Classical Heisenberg spins on the strained honeycomb lattice, with J₁, J₂ and J₃

The infinite strained honeycomb lattice has sites (0,0), (0,2), repeated with periods (1,3) and (−1,3), with metric R² = 4x² + y². Each site has a classical unit vector S in three dimensions, and H = Σ J Sᵢ·Sⱼ, counting each pair once, with couplings labelled by symmetry class.

class | R² | example | pairs per site
1 | 4 | (0,0) to (0,2) | 1/2
2 | 5 | (1,−1) to (0,0) | 1
3 | 13 | (0,0) to (1,3) | 2

Bound the ground-state energy per site, E₀, for (J₁, J₂, J₃) = (5, 4, 1), (8, 1, 3), (8, 4, 1) and (−5, −1, 2).

Decimal bounds are rounded outwards (lower ones down, upper ones up). The field that saturates the spins is rounded up, and gaps come from the printed bounds.

The Luttinger–Tisza method relaxes |S| = 1 on every site to ⟨|S|²⟩ = 1 on average. The energy is then a quadratic form in Fourier modes, so E₀ ≥ min λ(k), where λ is the lowest eigenvalue of Λ = ½ Σ J e^(ik·r), summed over the separations r from one sublattice to another. Here k·r = ux + vy, and the sublattices are those of (0,0) and (0,2). The nonzero upper entries are
Λ₁₁ = Λ₂₂ = 2J₃ cos u cos 3v
Λ₁₂ = (1/2)J₁ e^(2iv) + (1/2)J₂(e^(i(u−v)) + e^(i(−u−v)))

Symmetric points of the zone, with some exact eigenvalues, are:
k₁ = (0°, 0°): (4J₃ − J₁ − 2J₂)/2, (J₁ + 2J₂ + 4J₃)/2
k₂ = (0°, 60°): (J₁ − 2J₂ − 4J₃)/2, (2J₂ − J₁ − 4J₃)/2
k₃ = (90°, 30°): −J₁/2, J₁/2

For (5, 4, 1), in terms of each class's mean C = ⟨Sᵢ·Sⱼ⟩, the energy per site is E = (5/2)C₁ + 4C₂ + 2C₃ ≥ −17/2. A squared sum of the spins a, b, c, … of a cluster is never negative, and averaging it over the cluster's symmetry images constrains these means. Brackets give the classes of its pairs. Elaborate squares can do better than simple ones, but are listed only where they match the best bound from λ.
On the triangle a (1,−1), b (0,0), c (0,2) [bc in class 1; ab in 2; ac in 3], ⟨|a + 2b + c|²⟩ = 6 + 4C₁ + 4C₂ + 2C₃, so L₁ = 3 + 2C₁ + 2C₂ + C₃ ≥ 0.
On the sites of L₁, L₂ = ⟨|a + b + c|²⟩ = 3 + 2C₁ + 2C₂ + 2C₃ ≥ 0. So E + 21/4 = (1/2)L₁ + (3/4)L₂ + (3/2)(1 + C₂) ≥ 0.
In floating point, λ = −9/2, −7/2, −5/2 at the symmetric points. The least found is −4.7250, at k = (0°, 27.4°). A grid of N steps along each reciprocal period misses at most B(2π/N)²/8, where B sums bounds on Λ's second derivatives in those phases. With B = 43/9, the grids N = 8, 64, 8192 (refined only where needed, in interval arithmetic) have the least λ = −4.7170, −4.7244, −4.7250, and so prove E₀ ≥ −5.09, −4.7302, −4.7251, in 0.2 s.
Coplanar spins at azimuth k·r + φ on the site at r (one φ for each sublattice), with k = (0°, 27.4°), φ = (0°, 177.7°), all at polar angle 90° (as whenever none is given), have C = (−0.60876, −0.86863, 0.13572) and E ≤ −4.7249. So −4.7251 ≤ E₀ ≤ −4.7249. Relative to the size of the upper bound, the gaps were 80% (bonds), 11% (squares) and 0.0042% (Luttinger–Tisza, all from the grid and rounding). The lower bound used only ⟨|S|²⟩ = 1, so it holds for every mode. The uniform mode has eigenvalue 17/2, so at magnetization M, E ≥ −4.7251 + 13.2251M², and a field h ≥ 26.46, which adds −hM, saturates the spins.

For (8, 1, 3), E = 4C₁ + C₂ + 6C₃ ≥ −11.
On the sites of L₁, ⟨|a + b + 2c|²⟩ = 6 + 4C₁ + 2C₂ + 4C₃, so L₃ = 3 + 2C₁ + C₂ + 2C₃ ≥ 0. So E + 9 = L₃ + 2(1 + C₁) + 4(1 + C₃) ≥ 0.
Here λ = 1, −9, −4 at the symmetric points. The least found is −9, at k₂.
Collinear spins with k = (0°, 60°), φ = (0°, 60°) have C = (−1, 1, −1) and E = −9. So E₀ = −9. The gaps were 22% (bonds) and 0 (squares).

For (8, 4, 1), E = 4C₁ + 4C₂ + 2C₃ ≥ −10. Better, E + 6 = 2L₁ ≥ 0.
Here λ = −6, −2, −4 at the symmetric points. The least found is −6, at k₁.
Collinear spins with k = (0°, 0°), φ = (0°, 180°) have C = (−1, −1, 1) and E = −6. So E₀ = −6. The gaps were 67% (bonds) and 0 (squares).

For (−5, −1, 2), E = −(5/2)C₁ − C₂ + 4C₃ ≥ −15/2.
On the sites of L₁, ⟨|a − b + 2c|²⟩ = 6 − 4C₁ − 2C₂ + 4C₃, so L₄ = 3 − 2C₁ − C₂ + 2C₃ ≥ 0. So E + 11/2 = L₄ + (1/2)(1 − C₁) + 2(1 + C₃) ≥ 0.
Here λ = 1/2, −11/2, −5/2 at the symmetric points. The least found is −11/2, at k₂.
Collinear spins with k = (0°, 60°), φ = (0°, −120°) have C = (1, −1, −1) and E = −11/2. So E₀ = −11/2. The gaps were 36% (bonds) and 0 (squares).